Second-order bounds on the electron repulsion of Cl₂⁻

Cl₂⁻ has a bond of 2.71 Å along z. Ĥ is the Coulomb Hamiltonian of 5 electrons (30 more are frozen) in 14 orbitals: 2πg⁴ 5σu¹ of Hartree–Fock (ROHF) in aug-cc-pVDZ, and the 11 virtual combinations with the largest summed exchange integrals with them. Its rounded integrals define a finite-basis problem, not the continuum one. Energies are in Eh, with totals counted from E(ROHF) = −919.051 Eh. The spin-averaged Fock levels are 2πg −0.219, 5σu −0.016, 6σg 1.030, 1δu 1.180, 3πg 1.199, 6σu 1.218, 1δg 1.226, 3πu 1.239 and 7σg 1.274. Percentages are uncertified weights of vectors in excitations i → a of the ROHF determinant (only the largest are listed).

ψ is the lowest of 2409 ²B₁u states (in D₂h), and A is the electron repulsion, Σ1/r_ij over pairs of the 5 active electrons (in Eh). Operators are projected on these states. Enclose ⟨A⟩ in ψ with a width quadratic in the error of the trial states φ: configuration interaction truncated by excitation rank. A sharp floor under the second level may be used. Bounds are rounded outwards. Widths are taken from the printed bounds; other table entries, intermediate steps and diagnostics use unrounded values.

As exceptions, shares of the width and ratios quoted in the text come from the printed numbers. The bound s on the sine of φ's angle to ψ is rounded up.

On the ²B₁u states, verified factorizations give A₋ = 2.93 ≤ A ≤ A₊ = 5.57. The second ²B₁u level (86% 5σu → 1δu), rounded down, is β = 1.016. A verified Cholesky factorization of Ĥ − β plus a rank-one term proves that only ψ lies below it (this step needs the whole matrix, and is not timed below). Let E and a be the means in φ, r = (Ĥ − E)φ, σ = ‖r‖ and f = (A − a)φ. By Temple and Eckart, the sine of φ's angle to ψ is at most s = σ/√(σ² + (β − E)²).

For x ⊥ φ, subtracting [Ĥ, |x⟩⟨φ| − |φ⟩⟨x|] from A leaves ⟨A⟩ unchanged since ψ is an eigenstate (the hypervirial theorem). In φ, the mean becomes a′ = a − 2⟨r, x⟩ and the spread ρ = ‖f − Kx‖, where K is Ĥ − E projected off φ. Splitting ψ along and across φ then puts ⟨A⟩ between a′ ∓ 2sρ + s²(A∓ − a′ ∓ 2σ‖x‖), and solving Kx ≈ f removes the term linear in s.

CISDT has E = −0.0311 and σ = 0.02741, so s = 0.02741/√(0.02741² + 1.0471²) ≈ 0.0262. It has a = 3.18364, ‖f‖ = 0.2815 and ⟨r, f⟩ = 0.000749. On f, K has mean 2.1660 and root mean square 2.2735, so the best multiple is x = (2.1660/2.2735²) f = 0.419 f, with ρ = 0.2815×√(1 − (2.1660/2.2735)²) ≈ 0.0855. With x minimizing ρ among m vectors f, Kf, …:
m | ms | ρ | ‖x‖ | a′ | 2sρ | lower | upper
0 | – | 0.282 | 0 | 3.18364 | 0.0147 | 3.168 | 3.201
1 | 16 | 0.0855 | 0.118 | 3.18301 | 0.00448 | 3.178 | 3.190
2 | 32 | 0.0314 | 0.151 | 3.18324 | 0.00164 | 3.1814 | 3.1866
4 | 52 | 0.00341 | 0.159 | 3.18312 | 0.000178 | 3.1827 | 3.1850
8 | 79 | 0.000154 | 0.160 | 3.18312 | 8.05×10⁻⁶ | 3.1829 | 3.1848
16 | 120 | 1.14×10⁻⁷ | 0.160 | 3.18312 | 5.99×10⁻⁹ | 3.1829 | 3.1848

At m = 8 the bounds are 3.18312 − 8.05×10⁻⁶ − 0.000685×(0.253 + 0.0087) and 3.18312 + 8.05×10⁻⁶ + 0.000685×(2.387 + 0.0087). The two terms in ρ are then 0.85% of the width, against 89% at m = 0. The last x is 49% 2πg → 3πg, 22% 5σu → 6σu and 5.5% 2πg² → 1δu², and its largest contributions to a′ − a are −5.0×10⁻⁵ (2πg³ 5σu → 1δu³ 3πg), −4.8×10⁻⁵ (2πg³ 5σu → 1δu² 3πg 6σu) and −3.2×10⁻⁵ (2πg³ 5σu → 3πg³ 6σu).

Diagonalization gives 3.1831472, from which these errors are counted. Each row uses the first m within 15% of its best width, and the last column divides its width by 0.0554, the distance from ROHF's 3.2385 to the uncertified true 3.1831 (A₋ or A₊ marks a bound no better than that):
φ | dimension | σ | s | error of a | of the last a′ | width at m = 0 | m used | lower | upper | relative width
ROHF | 1 | 0.287 | 0.272 | 0.055 | −0.0072 | 0.57 | 4 | 3.14 | 3.37 | 4.2
CIS | 7 | 0.287 | 0.272 | 0.055 | −0.0072 | 0.57 | 4 | 3.14 | 3.37 | 4.2
CISD | 114 | 0.0323 | 0.0309 | 0.00086 | −3.6×10⁻⁵ | 0.038 | 8 | 3.1828 | 3.1854 | 0.047
CISDT | 648 | 0.0274 | 0.0262 | 0.00049 | −2.4×10⁻⁵ | 0.033 | 8 | 3.1829 | 3.1848 | 0.034
CISDTQ | 1725 | 0.00136 | 0.00130 | 1.8×10⁻⁶ | −5.7×10⁻⁸ | 0.0015 | 8 | 3.1831464 | 3.1831514 | 9.0×10⁻⁵

From CIS to CISDTQ, s falls 210-fold, the plain width 380-fold and the corrected one 46000-fold. The ROHF value, 3.23852183, is first excluded by CISD, and CISDTQ proves that correlation in this space lowers ⟨A⟩ by 0.0553704 to 0.0553755 Eh.